Entropy of a five-state model with exclusions up to second neighbours on the square lattice

Each site of the infinite square lattice is in one of the states a, b, c, d, e. Horizontal, vertical and diagonal neighbours may not form the pairs bc, bd, be, cd, ce or de, in either order. All allowed configurations have weight 1. Bound κ = lim Z^(1/N), where Z sums these weights on a rectangle of N sites with free boundaries. The entropy per site is ln κ.

Bounds are rounded outwards (lower ones down, upper ones up), and the gaps between them come from the printed numbers.

Let λₙ and μₙ be the growth factors of Z per row on an open strip and on a cylinder, with rows of n sites. Building Z column by column instead uses a matrix S that is symmetric, because the weights are mirror symmetric. Rayleigh's principle for S, with half of a strip as trial vector, gives κ^(n−m) ≥ λₙ/λₘ for odd m < n, and tr Sⁿ gives κⁿ ≤ μₙ for even n (Calkin–Wilf).

Each growth factor is the top eigenvalue of a transfer matrix T. Rows equivalent under spatial symmetry, exchanging d with e, exchanging c with d or exchanging b with c form one class, as do those joined by a slash, which continue alike. Entry (i, j) sums the weights of all rows of class j that can follow one of class i. Rows that are forbidden, or that nothing can follow, are left out.

Strip of 1, on a, b: T = [1 4; 1 1], so λ₁ = 3.
Strip of 2, on aa, ab, bb: T = [1 8 4; 1 2 1; 1 2 1] has the characteristic factor x² − 4x − 9, so λ₂ = 2 + √13 ≈ 5.6056. Closing it changes nothing, so μ₂ = λ₂.
Strip of 3, on aaa, aab, aba/abb/bab/bbb, bac: T = [1 8 20 12; 1 5 5 3; 1 2 5 0; 1 2 0 1] has the characteristic factor x² − 8x − 45, so λ₃ = 4 + √61 ≈ 11.810.
Cylinder of 3, on aaa, aab/abb/bbb: T = [1 28; 1 7], so μ₃ = 4 + √37 ≈ 10.083.
Strip of 4, on aaaa, aaab, aaba/aabb, abab/abba/abbb/baab/babb/bbbb, abac/bacc, baac: T = [1 8 16 36 48 12; 1 5 10 9 12 3; 1 5 4 9 6 3; 1 2 4 9 0 0; 1 2 2 0 2 1; 1 2 4 0 4 1] maps (59, 24, 18, 12, 7, 9) to (1415, 578, 428, 287, 166, 216), so 166/7 ≤ λ₄ ≤ 578/24. Numerically, λ₄ ≈ 23.912.
Cylinder of 4, on aaaa, aaab, aabb/abab/abbb/bbbb, abac: T = [1 16 44 24; 1 7 11 3; 1 4 11 0; 1 2 0 1] maps (34, 11, 9, 3) to (678, 219, 177, 59), so 177/9 ≤ μ₄ ≤ 678/34. Numerically, μ₄ ≈ 19.782.

Each eigenvalue lies between a Rayleigh quotient and the largest ratio (Tv)ᵢ/vᵢ of a positive vector (Collatz–Wielandt), and what follows uses those enclosures unrounded, or the exact values. The table takes the best m, and gives the least gap so far in ln κ over the entropy, Δ ≈ 0.72 per site. The time at n = 5 includes finding μ₅.
n | m | κ ≥ | κ ≤ | gap/Δ | time
2 | 1 | 1.8685 | 2.3677 | 33% | <0.01 s
3 | 1 | 1.9841 | – | 25% | <0.01 s
4 | 3 | 2.0246 | 2.1090 | 5.7% | 0.01 s
5 | 3 | 2.0382 | – | 4.7% | 0.04 s
6 | 5 | 2.0438 | 2.0698 | 1.8% | 0.3 s
7 | 5 | 2.0453 | – | 1.7% | 0.3 s
8 | 7 | 2.0461 | 2.0575 | 0.77% | 11 s

Parity matters here: λ₃/λ₂ = 2.107 exceeds κ.

Altogether 0.7159 ≤ ln κ ≤ 0.7215. With activities exp(∓0.2) for state a, μ₈ gives κ ≤ 1.8398 and κ ≤ 2.3387. By convexity, with κ ≥ 2.0461, its share ρ of the sites obeys 0.53 ≤ ρ ≤ 0.67.